Barta and Temple with polynomials for a linear-plus-quadratic potential in a box

(a) A particle in the interval 0 < x < 1, with ψ = 0 on the boundary, has H = −d²/dx² + V with V = 8x − 8x² (ħ²/2m = 1). E₀ is its lowest energy. Enclose E₀.
(b) As in (a), with V = 12x − 8x².

Bounds are rounded outwards (lower ones down, upper ones up), the second level without V is rounded down, and energy variances are rounded up. Gaps and percentages come from the rounded numbers as printed.

(a) Writing ψ = xf(x) makes f a radial function in 3 dimensions, with ∇²f = f″ + 2f′/x and weight x².

If f > 0 inside, Barta's inequality gives E₀ ≥ inf U, where U = Hf/f.

For f = (1 − x)(1 + x/3) = 1 − 2x/3 − x²/3, Hf = 4/(3x) + 2 + 8x − 40x²/3 + 8x³/3 + 8x⁴/3, and
  x(1 − x)(3 + x)(U − 29/3) = 4 − 23x + 130x²/3 − 91x³/3 + 8x⁴ + 8x⁵ = (x − 1/2)²[(x − 1/2)²(24 + 8x) + 1 + 17x/3] + 16(x − 3/8)² + x/12 ≥ 0
so E₀ ≥ 29/3 > 9.6666666.

For f = (1 − x)(1 + x − x²) = 1 − 2x² + x³, Hf = 12 − 4x − 8x² − 16x³ + 24x⁴ − 8x⁵, and
  (1 + x − x²)(U − 2319/200) = 81/200 − 719x/200 + 2319x²/200 − 16x³ + 8x⁴ = (x − 2/3)²[8(x − 1/3)² + 71/27360] + (5041/136800)(x − 104/213)² ≥ 0
so E₀ ≥ 2319/200 = 11.595.

Without V the second level of this sector is 4π² > 39. As
  V = 8x − 8x² = 8x(1 − x) ≥ 0
H's second level is E₁ ≥ 39 = ρ. If E₁ ≥ ρ, then (H − E₀)(H − ρ) ≥ 0, so a state of mean energy η < ρ and variance σ² gives Temple's bounds η − σ²/(ρ − η) ≤ E₀ ≤ η.

For f = 1 − 2x² + x³, (H − 12)f = −4x + 16x² − 28x³ + 24x⁴ − 8x⁵. Averaging over the normalized measure, ⟨xⁿ⟩ = 3/(n + 3). Then
  ‖f‖² = ⟨1 − 4x² + 2x³ + 4x⁴ − 4x⁵ + x⁶⟩ = 1 − 12/5 + 1 + 12/7 − 3/2 + 1/3 = 31/210
  (f, (H − 12)f) = ⟨−4x + 16x² − 20x³ − 12x⁴ + 64x⁵ − 76x⁶ + 40x⁷ − 8x⁸⟩ = −3 + 48/5 − 10 − 36/7 + 24 − 76/3 + 12 − 24/11 = −67/1155
  ‖(H − 12)f‖² = ⟨16x² − 128x³ + 480x⁴ − 1088x⁵ + 1616x⁶ − 1600x⁷ + 1024x⁸ − 384x⁹ + 64x¹⁰⟩ = 48/5 − 64 + 1440/7 − 408 + 1616/3 − 480 + 3072/11 − 96 + 192/13 = 344/15015
so η = 12 + (−67/1155)/(31/210) = 3958/341 and σ² = (344/15015)/(31/210) − (134/341)² < 0.000781. Thus E₀ ≥ 3958/341 − 0.000781/(39 − 3958/341) > 11.6070096.

So 11.6070096 ≤ E₀ ≤ 11.6070382, a gap of 0.00029% of the kinetic energy (9.87). Numerically (uncertified) E₀ ≈ 11.60703184. On the same scale the lower bounds 9.6666666, 11.5950000 and 11.6070096 miss it by 20%, 0.12% and 0.00023%, and the upper by under 0.0001%.

(b) For f = (1 − x)(1 − 2x/9) = 1 − 11x/9 + 2x²/9, Hf = 22/(9x) − 4/3 + 12x − 68x²/3 + 112x³/9 − 16x⁴/9, and
  x(1 − x)(9 − 2x)(U − 12) = 22 − 120x + 240x² − 228x³ + 112x⁴ − 16x⁵ = (x − 1/2)²[(512/11)(x − 11/8)² + x²(544/11 − 16x)] ≥ 0
so E₀ ≥ 12.

For f = (1 − x)(1 + 2x/5 − 3x²/5) = 1 − 3x/5 − x² + 3x³/5, Hf = 6/(5x) + 6 + 24x/5 − 76x²/5 − 36x³/5 + 76x⁴/5 − 24x⁵/5, and
  x(1 + x)(5 − 3x)(U − 196/15) = 6 − 88x/3 + 508x²/15 + 116x³/5 − 52x⁴ + 24x⁵ = (x − 5/12)²[24x(x − 2/3)² + (5771/180 − 183x/10)] + (x − 5/8)² + (7/162 − 35x/864) ≥ 0
so E₀ ≥ 196/15 > 13.0666.

As
  V = 12x − 8x² = x(12 − 8x) ≥ 0
H's second level is E₁ ≥ 39 = ρ.

For f = 1 − 2x² + x³, (H − 14)f = −2 + 20x² − 38x³ + 28x⁴ − 8x⁵. Averaging over the normalized measure, ⟨xⁿ⟩ = 3/(n + 3). Then
  ‖f‖² = ⟨1 − 4x² + 2x³ + 4x⁴ − 4x⁵ + x⁶⟩ = 1 − 12/5 + 1 + 12/7 − 3/2 + 1/3 = 31/210
  (f, (H − 14)f) = ⟨−2 + 24x² − 40x³ − 12x⁴ + 88x⁵ − 94x⁶ + 44x⁷ − 8x⁸⟩ = −2 + 72/5 − 20 − 36/7 + 33 − 94/3 + 66/5 − 24/11 = −67/1155
  ‖(H − 14)f‖² = ⟨4 − 80x² + 152x³ + 288x⁴ − 1488x⁵ + 2564x⁶ − 2448x⁷ + 1392x⁸ − 448x⁹ + 64x¹⁰⟩ = 4 − 48 + 76 + 864/7 − 558 + 2564/3 − 3672/5 + 4176/11 − 112 + 192/13 = 1514/15015
so η = 14 + (−67/1155)/(31/210) = 4640/341 and σ² = (1514/15015)/(31/210) − (134/341)² < 0.529. Thus E₀ ≥ 4640/341 − 0.529/(39 − 4640/341) > 13.5862.

So 13.5862 ≤ E₀ ≤ 13.6071, a gap of 0.21% of the kinetic energy (9.89). Numerically (uncertified) E₀ ≈ 13.58914. On the same scale the lower bounds 12.0000, 13.0666 and 13.5862 miss it by 16%, 5.3% and 0.030%, and the upper by 0.18%.